Replacing the long-range repulsion in a 10-dot piece of the triangular lattice by a short-range lower bound

The dots, with one orbital each, lie on a triangular grid:

   1
 2   3   4
   5       6   7
     8   9  10

The 14 nearest-neighbour bonds are 1–2–3–4, 6–7, 8–9–10, 1–3, 2–5, 3–5, 4–6, 5–8, 6–9, 6–10 and 7–10. The Hamiltonian is H = −t Σ hᵢⱼ + U Σ nᵢ↑nᵢ↓ + Σ Vᵢⱼnᵢnⱼ, where hᵢⱼ = Σσ (c†ᵢσ cⱼσ + h.c.) hops along a bond. Here t = 1 and U = 20, so energies are in units of t. The last sum has each pair of dots once. At r spacings apart, Vᵢⱼ is 8/r rounded to 0.01.

E₀ is the lowest energy of this finite extended Hubbard model with four electrons. How much of the repulsion can a short-range model keep, while staying below it as an operator?

Bounds are rounded outwards (lower ones down, upper ones up), and the uniform repulsion W is rounded down. Errors come from the printed numbers.

Up to one-body terms the repulsion is ½Σᵢⱼ Vᵢⱼnᵢnⱼ, with Vᵢᵢ = U. Its rows for inequivalent dots are:
dot 1: 20.00, 8.00, 8.00, 4.62, 4.62, 3.02, 2.31, 3.02, 2.67, 2.22
dot 2: 8.00, 20.00, 8.00, 4.00, 8.00, 3.02, 2.22, 4.00, 3.02, 2.31
dot 3: 8.00, 8.00, 20.00, 8.00, 8.00, 4.62, 3.02, 4.62, 4.00, 3.02
dot 4: 4.62, 4.00, 8.00, 20.00, 4.62, 8.00, 4.62, 4.00, 4.62, 4.00
dot 5: 4.62, 8.00, 8.00, 4.62, 20.00, 4.00, 2.67, 8.00, 4.62, 3.02
dot 8: 3.02, 4.00, 4.62, 4.00, 8.00, 4.62, 3.02, 20.00, 8.00, 4.00

Put xᵢ = nᵢ − ρᵢ, with ρ = (0.75, 0.36, 0.21, 0.15, 0.44, 0.21, 0.75, 0.33, 0.44, 0.36) rounded from the symmetry-averaged density of H's numerical ground state, so that Σxᵢ = 0; all eigenvalues below are on such neutral vectors. If V − W is positive semidefinite on them, dropping ½x·(V − W)x can only lower the energy. This is Onsager's argument, and it leaves the repulsion W and a one-body potential. The simpler model's ground state, tried in the full H, also gives an upper bound. A uniform on-site W can be as large as V's least eigenvalue, 8.929, whose charge pattern is (0.17, −0.15, −0.39, 0.29, 0.42, −0.39, 0.17, −0.41, 0.42, −0.15). With W = 8.92, the dropped term's mean in H's numerical ground state is spread over V's eigenvectors as follows.

eigenvalue v | ⟨x²⟩ along it | ½(v − 8.92)⟨x²⟩
8.929 | 0.3640 | 0.002
9.992 | 0.3883 | 0.208
10.060 | 0.3057 | 0.174
11.430 | 0.2217 | 0.278
12.394 | 0.2817 | 0.489
14.490 | 0.1985 | 0.553
16.753 | 0.1507 | 0.590
20.771 | 0.1081 | 0.641
30.228 | 0.0427 | 0.455

A small semidefinite program then chooses, for each of three ranges, a W that is positive semidefinite on neutral vectors and makes that mean nearly least, and V − W ⪰ 0 is checked exactly after rounding. The table has one entry of each symmetry class where some W isn't 0.

dot or pair | V | W on-site | W up to one bond | W up to two bonds
1 | 20.00 | 9.87 | 14.72 | 17.64
2 | 20.00 | 11.60 | 15.61 | 17.65
3 | 20.00 | 9.34 | 13.87 | 15.86
4 | 20.00 | 9.68 | 14.24 | 16.43
5 | 20.00 | 6.56 | 13.52 | 15.80
8 | 20.00 | 10.48 | 13.07 | 15.32
1–2 | 8.00 | 0 | 3.71 | 5.81
1–3 | 8.00 | 0 | 2.91 | 5.03
2–3 | 8.00 | 0 | 3.35 | 4.94
2–5 | 8.00 | 0 | 3.02 | 5.01
3–4 | 8.00 | 0 | 2.65 | 4.19
3–5 | 8.00 | 0 | 2.46 | 4.04
5–8 | 8.00 | 0 | 2.10 | 3.58
1–4 | 4.62 | 0 | 0 | 1.81
1–5 | 4.62 | 0 | 0 | 1.92
2–4 | 4.00 | 0 | 0 | 1.13
2–8 | 4.00 | 0 | 0 | 0.70
3–6 | 4.62 | 0 | 0 | 0.55
3–8 | 4.62 | 0 | 0 | 0.35
4–5 | 4.62 | 0 | 0 | 0.91
5–9 | 4.62 | 0 | 0 | 0.46

Each interacting model's energy is certified by Cholesky factorization in every spin sector, in about 0.3 s. The best determinant found, with Sᶻ = 1, gives 17.844, which is 0.705 above the last row's upper bound. Errors are measured from that bound, as shares of this correlation energy.

W | largest eigenvalue of V − W | dropped term's mean in H's state | Σ⟨nᵢ↑nᵢ↓⟩ in the simpler model | E₀ ≥ | E₀ ≤ | lower bound's error
none (Hartree) | 30.23 | 12.584 | 1.12 | −4.667 | 40.221 | 3093%
uniform on-site | 21.31 | 3.390 | 0.04 | 12.647 | 18.634 | 637%
on-site | 20.56 | 2.849 | 0.04 | 13.502 | 18.456 | 516%
up to one bond | 7.81 | 0.670 | 0.03 | 16.379 | 17.248 | 108%
up to two bonds | 1.38 | 0.169 | 0.03 | 16.965 | 17.144 | 25%
all of V | 0.00 | 0.000 | 0.03 | 17.138 | 17.139 | –

A lower bound loses the dropped mean plus whatever the simpler model gains by relaxing: in the row “uniform on-site”, 3.390 + 1.102 = 4.492. Cutting V off in the fluctuations x, while keeping the one-body potential, isn't safe. Taking U alone or U and the bonds' Vᵢⱼ as W leaves least eigenvalues of −11.07 and −11.15 in V − W, and gives energies of about 23.626 and 16.558, the first of which is above E₀.